Stability against breakup of p μ⁺ p̄ μ⁻

Four point charges move in continuous three-dimensional space, with H = Σ pᵢ²/2mᵢ + Σᵢ<ⱼ qᵢqⱼ/rᵢⱼ and ħ = 1. Particles 1 to 4 are p, p̄, μ⁺, μ⁻, with charges +1, −1, +1, −1 and masses 8.88, 8.88, 1, 1 in muon masses, so that energies are in muonic hartree. Only Coulomb forces act, and nothing decays. E is the bottom of the spectrum, at zero total momentum. Labels such as 12 name groups of particles. Is there a bound state, and by how much?

All bounds are rounded outwards (lower ones down, upper ones up). Percentages come from the printed numbers and, except the first trial function's, are rounded down.

By the HVZ theorem the continuum starts at the lowest breakup into two fragments. A trial energy proves binding only against lower bounds on those. A fragment with no attraction counts as 0, and a pair with attraction −g/r and ν = 1/mᵢ + 1/mⱼ has −g²/(2ν). Triples are bounded below by a verified local energy (Barta) or by their pairs. Upper bounds come from Gaussians or from their own breakups. Rounded outwards:
12 (p p̄): g = 1, ν = 1/8.88 + 1/8.88, energy −2.22
14 (p μ⁻), 23: g = 1, ν = 1/8.88 + 1, energy [−0.44940, −0.44939]
34 (μ⁺ μ⁻): g = 1, ν = 2, energy −0.25
123 (p p̄ μ⁺), 124: [−2.22304, −2.22000], not shown to be below its pair 12
134 (p μ⁺ μ⁻), 234: [−0.45015, −0.44939], not shown to be below its pair 14

The breakups, up to symmetry, are:
fragments | their charges | energy
12 + 34 | 0, 0 | −2.47
123 + 4 | +1, −1 | [−2.22304, −2.22000]
14 + 23 | 0, 0 | [−0.89880, −0.89878]
134 + 2 | +1, −1 | [−0.45015, −0.44939]
13 + 24 | +2, −2 | 0
The lowest is 12 + 34.

A first trial function is exp(−Σ aᵢⱼrᵢⱼ²), with a₁₂ = 5.6, a₁₄ = a₂₃ = 0.0015, a₃₄ = 0.070 and the rest zero. Its kinetic energy is (3/2)Σaν ≈ (3/2)(5.6 × 0.2252 + 2 × 0.0015 × 1.113 + 0.070 × 2) ≈ 2.107. Each ⟨1/r⟩ is √(8/(πΩ)), where Ω is the pair's resistance in a network of conductances aᵢⱼ: Ω₁₂ = 0.1785, Ω₁₃ = Ω₂₄ = 336.9, Ω₁₄ = Ω₂₃ = 336.9, Ω₃₄ = 14.13. The potential energy is −3.777 + 2 × 0.08694 − 2 × 0.08694 − 0.4245 ≈ −4.202. The total, about −2.095, is 15% short of −2.47000.

Sums of such Gaussians, symmetrized and with every aᵢⱼ locally optimized as a random search adds terms, under a growing cap on their widths, give in ball arithmetic the upper bounds U. Margins are relative, and rounded down.
Gaussians | U | margin below −2.47000 | seconds
1 | −2.094 | −15.3% | 0.1
3 | −2.416 | −2.19% | 0.5
8 | −2.463 | −0.284% | 1.5
20 | −2.46940 | −0.0243% | 3.1
60 | −2.46984 | −0.00648% | 6.5
200 | −2.46978 | −0.00891% | 23
With one Gaussian, this search didn't improve on the function above.

The best U stays 1.6×10⁻⁴ above the fragments' upper bound, with ⟨r₁₃⟩ = 110 in the last trial state. So no binding is found, though these bounds don't exclude it. A separate splitting of H into triples gives E ≥ −2.4774, so the binding energy is at most 0.00740.